An electron in a plane on a dipole of charges ±1 at a separation of 0.3: from a local energy fitted at a few configurations to a proof

An electron moves in the xz plane around two fixed point charges on the z axis: A, of charge 1, at z = −0.15, and B, of charge −1, at z = 0.15. Its distances are a from A and b from B. E is the ground-state energy. In atomic units, without the constant Coulomb energy between A and B,
  H = −∇²/2 + V, with V = 1/b − 1/a.
A large variational calculation gives E ≈ −0.047111 (computed), and the continuum starts at 0. The task is to prove a lower bound without a basis set.

The configurations are |a − b| ≤ 0.3 ≤ a + b. Let c = (a² + b² − 0.09)/(2ab), the cosine of the angle between the directions to A and B. The lowest state is unique and has no nodes, so it is a function of a and b. With Δ = ∇²,
  |∇a|² = 1, |∇b|² = 1, ∇a·∇b = c, Δa = 1/a, Δb = 1/b.

The local energy of φ = exp(−S) is
  W = Hφ/φ = V + ΔS/2 − |∇S|²/2.
For any state ψ of this form, integration by parts gives ⟨ψ|H − W|ψ⟩ = ∫|∇ψ − ψ∇φ/φ|²/2 ≥ 0, so E ≥ inf W (Barta's inequality). Here S must be finite inside the region. It may have cusps, but no kink across a line, which would add a delta function to W. It is easy to choose the coefficients that maximize the lowest W on a sample of configurations, but that proves nothing, since the optimum tends to push W down wherever it is not sampled. So minimize W numerically to find a counterexample, a simple configuration where W is lower, add it to the sample, and optimize again. The coefficients are rounded one at a time, optimizing the rest again. Rounding can lower W a little. The final bound is a round number just below inf W, and its gap to E comes from the printed numbers. Where W can diverge, the constraint is that its leading coefficient is not negative. Limits are for ε → 0⁺.

Take S = αa + βb + γb/(1 + a) + δ ln(3 + b²) + η ln(3 + ab), for which
  ∂S/∂a = α − γb/(1 + a)² + ηb/(3 + ab),
  ∂S/∂b = β + γ/(1 + a) + ηa/(3 + ab) + 2δb/(3 + b²),
  ΔS = α/a + β/b + γ/(b(1 + a)) − γb/(a(1 + a)²) − 2γc/(1 + a)² + 2γb/(1 + a)³ + ηa/(b(3 + ab)) + ηb/(a(3 + ab)) + 2ηc/(3 + ab) − ηa²/(3 + ab)² − ηb²/(3 + ab)² − 2ηabc/(3 + ab)² + 4δ/(3 + b²) − 4δb²/(3 + b²)².
The last three terms of S were picked by scanning about 25 simple ones, with constants sized from the variational wave function. That scan already optimized S over all configurations, and proved E ≥ −0.106 with
  S = 2.44a − 2.22b + 1.2b/(1 + a) + 1.2 ln(3 + b²) − 0.8 ln(3 + ab).
Here the coefficients are found again from a sample, and the known optimum's gap to E sets how finely to round, and when to stop.

Begin with a sample of typical configurations, drawn at random from the variational wave function and moved to the nearest points of a coarse grid:
  a = 2.1, b = 2.2 (on the side of A): W ≈ −0.0216 + 0.238α + 0.227β − 0.0105γ + 0.0976δ + 0.103η − (0.707α + 0.701β + 0.0642γ + 0.393δ + 0.397η)² − (0.0928β + 0.03γ + 0.0521δ + 0.0256η)²
  a = 2, b = 2.3 (on the axis, on the side of A): W ≈ −0.06522 + 0.25α + 0.2174β − 0.01735γ + 0.08731δ + 0.1044η − (0.7071α + 0.7071β + 0.055γ + 0.3924δ + 0.4001η)²
  a = 6, b = 6.3 (on the axis, on the side of A): W ≈ −0.00794 + 0.0833α + 0.0794β − 0.00142γ + 0.00329δ + 0.00361η − (0.707α + 0.707β + 0.0101γ + 0.209δ + 0.213η)²
  a = 1, b = 1.3 (on the axis, on the side of A): W ≈ −0.231 + 0.5α + 0.385β − 0.0577γ + 0.273δ + 0.33η − (0.707α + 0.707β + 0.124γ + 0.392δ + 0.378η)²
  a = 1.3, b = 1 (on the axis, on the side of B): W ≈ 0.2308 + 0.3846α + 0.5β + 0.03784γ + 0.375δ + 0.3301η − (0.7071α + 0.7071β + 0.1738γ + 0.3536δ + 0.3782η)²
  a = 0.5, b = 0.6 (on the side of A): W ≈ −0.3333 + α + 0.8333β + 0.08148γ + 0.5315δ + 0.5188η − (0.7071α + 0.6128β + 0.22γ + 0.2189δ + 0.2214η)² − (0.3528β + 0.2352γ + 0.126δ + 0.05345η)²

Round 1. The best coefficients for the sample are about η = −2.9, δ = 3.4, γ = −0.9, β = −1.65 and α = 1.76, and the lowest W in it is then −0.016. That is above the computed E, so W must be lower somewhere else.
A counterexample is a = 0.3 + ε, b = ε (at B), where
  εW → β/2 + 5γ/13 + η/20 + 1.
With these coefficients that is −0.32, so W → −∞. Add it to the sample.

Round 2. The best coefficients for the sample are about η = −1.8, δ = 2.2, γ = −0.56, β = −1.38 and α = 1.5, and the lowest W in it is then −0.016. That is above the computed E, so W must be lower somewhere else.
A counterexample is a = ε, b = 0.3 + ε (at A), where
  εW → α/2 − 3γ/20 + η/20 − 1.
With these coefficients that is −0.26, so W → −∞. Add it to the sample.

Round 3. The best coefficients for the sample are about η = −1.79, δ = 2.04, γ = 0.22, β = −1.99 and α = 2.25, and the lowest W in it is then −0.031. That is above the computed E, so W must be lower somewhere else.
A counterexample is a = 0.295, b = 0.005 (between A and B, on the side of B), where
  W ≈ 196.61 + 1.6949α + 100β + 77.814γ + 0.66666δ + 9.4935η − (0.70711α − 0.70711β − 0.54814γ − 0.002357δ − 0.06832η)².
With these coefficients that is −6.06. Add it to the sample.

Round 4. The best coefficients for the sample are about η = −1.7, δ = 1.93, γ = 0.28, β = −1.98 and α = 2.254, and the lowest W in it is then −0.034. That is above the computed E, so W must be lower somewhere else.
A counterexample is a = 0.15, b = 0.15 (between A and B, in the midplane), where
  W ≈ 3.33α + 3.33β + 3.38γ + 0.657δ − (0.707α − 0.707β − 0.695γ − 0.0702δ)².
With these coefficients that is −3.97. Add it to the sample.

Round 5. The best coefficients for the sample are about η = −0.85, δ = 1.1, γ = 1.08, β = −2.087 and α = 2.41, and the lowest W in it is then −0.094.
A counterexample is a = 0.8, b = 1 (on the side of A), where
  W ≈ −0.25 + 0.625α + 0.5β − 0.0427γ + 0.375δ + 0.414η − (0.707α + 0.685β + 0.162γ + 0.343δ + 0.33η)² − (0.175β + 0.0974γ + 0.0877δ + 0.0369η)².
With these coefficients that is −0.109. Add it to the sample.

Round 6. The best coefficients for the sample are about η = −0.66, δ = 1.3, γ = 1.46, β = −2.497 and α = 2.504, and the lowest W in it is then −0.101.
A counterexample is a = 0.175, b = 0.125 (between A and B, on the side of B), where
  W ≈ 2.286 + 2.857α + 4β + 3.947γ + 0.6598δ + 0.01877η − (0.7071α − 0.7071β − 0.6658γ − 0.05862δ − 0.0117η)².
With these coefficients that is −0.169. Add it to the sample.

Round 7. The best coefficients for the sample are about η = −0.64, δ = 1.2, γ = 1.38, β = −2.4 and α = 2.48, and the lowest W in it is then −0.101.
A counterexample is a = 0.165, b = 0.135 (between A and B, on the side of B), where
  W ≈ 1.3468 + 3.0303α + 3.7037β + 3.6999γ + 0.65864δ + 0.0066351η − (0.70711α − 0.70711β − 0.67729γ − 0.063255δ − 0.007019η)².
With these coefficients that is −0.111. Add it to the sample.

Round 8. The best coefficients for the sample are about η = −0.62, δ = 1.1, γ = 1.3, β = −2.307 and α = 2.452, and the lowest W in it is then −0.100.
A counterexample is a = 1.6, b = 1.7 (on the side of A), where
  W ≈ −0.03676 + 0.3125α + 0.2941β − 0.0145γ + 0.173δ + 0.1822η − (0.7071α + 0.6967β + 0.09014γ + 0.4022δ + 0.405η)² − (0.1208β + 0.04647γ + 0.06974δ + 0.0338η)².
With these coefficients that is −0.106. Add it to the sample.

Round 9. The best coefficients for the sample are about η = −0.68, δ = 1.1, γ = 1.25, β = −2.259 and α = 2.443, and the lowest W in it is then −0.104.
No configuration is much lower now. With S = 2.443a − 2.259b + 1.25b/(1 + a) + 1.1 ln(3 + b²) − 0.68 ln(3 + ab), the inequality W ≥ −0.11, with its denominators cleared, was verified rigorously for all configurations by Bernstein subdivision. That proves E ≥ −0.11, which leaves a gap of 0.063 to the computed E. This bound is worse than the −0.106 that the scan had already proved. Without rounding, the lowest W in the sample could reach −0.103 (computed). So no coefficients can give more than about that, and the rest of the gap needs more terms.